Partition function of an Ising antiferromagnet on the complete bipartite graph K(3,5)

Spins σ = ±1 on sites a to h have H = −ΣJσσ′ over 15 bonds.
J = −1: ad, ae, af, ag, ah, bd, be, bf, bg, bh, cd, ce, cf, cg, ch
Bound ln Z at kT = 2.

Bounds are rounded outwards (lower ones down, upper ones up), and the gaps between them come from the printed numbers.

As a trial state, keep only the tree ae, af, bf, bh, cd, cf, cg. Correlations multiply along it, with t = tanh(1/2) = 0.4621, so the other bonds' J⟨σσ⟩ are: ad via fc, t³; ag via fc, t³; ah via fb, t³; bd via fc, t³; be via fa, t³; bg via fc, t³; ce via fa, t³; ch via fb, t³. Gibbs–Bogoliubov adds (8t³)/T to 8 ln 2 + 7 ln cosh(1/2), so ln Z ≥ 6.780. Retuning the tree's correlations gives 8.397, with cf moving most, to −0.997.

If a random tree contains each bond with probability ρ, then H is the mean of tree models with couplings J/ρ, and convexity bounds ln Z from above. With the three trees
ad, af, ag, bf, cd, ce, ch
ae, af, ag, ah, bd, be, cf
ah, bd, be, bg, bh, cf, cg
equally likely, ln Z ≤ 8 ln 2 + 3 ln cosh(3/2) + 4 ln cosh(3/4) ≤ 9.145. Over all 2,025 spanning trees, ρ is the effective resistance: 7/15 on every bond. That gives 8.970.

Any n sites can hold Σρ ≤ n − 1, and within that limit the best ρ evens out |J|/ρ. The densest part is the whole graph, with Σ|J| = 15 for seven tree bonds. So ln Z ≤ 8 ln 2 + 7 ln cosh(15/14) ≤ 8.970, whatever the signs.

Splitting Z by the relative signs of some spins merges them into one, which feels the sum of their fields. Each line bounds one branch's ln Z with its own best ρ, after any constant ΣJσσ′/T among the merged spins.
a = b: field −2d − 2e − 2f − 2g − 2h; 7 ln 2 + 6 ln cosh(5/4) ≤ 8.6665
a = −b: field 0; 7 ln 2 + 5 ln cosh(1/2) ≤ 5.4527
a = b = c: field −3d − 3e − 3f − 3g − 3h; 6 ln 2 + 5 ln cosh(3/2) ≤ 8.4361
a = b = −c: field −d − e − f − g − h; 6 ln 2 + 5 ln cosh(1/2) ≤ 4.7595
a = −b = c: field −d − e − f − g − h; 6 ln 2 + 5 ln cosh(1/2) ≤ 4.7595
a = −b = −c: field d + e + f + g + h; 6 ln 2 + 5 ln cosh(1/2) ≤ 4.7595
The table sums Z over the branches, giving each its own retuned tree for the lower bound. The spins are picked greedily for the upper bound, in an untimed search. Gaps are relative to ln Z − 8 ln 2, which by enumeration is 2.964.
spins merged | ln Z ≥ | ln Z ≤ | gap | time
ab | 8.495 | 8.706 | 7.1% | 0.02 s
abc | 8.509 | 8.510 | 0.034% | <0.01 s

Of 30 rings of 4 bonds, none is frustrated. Enumeration gives the levels −15 (×2), −9 (×10), −5 (×6), −3 (×50), … and ln Z = 8.509. Bethe's choice ρ = 1 gives 7.347, which the bounds already show to be too low. At other temperatures, without branching, ln Z is bounded as follows.
T | tree ≥ | exact | reweighted ≤
8 | 5.60 | 5.67 | 5.80
4 | 5.81 | 6.12 | 6.51
1 | 15.70 | 15.71 | 15.79
1/2 | 30.69 | 30.69 | 30.70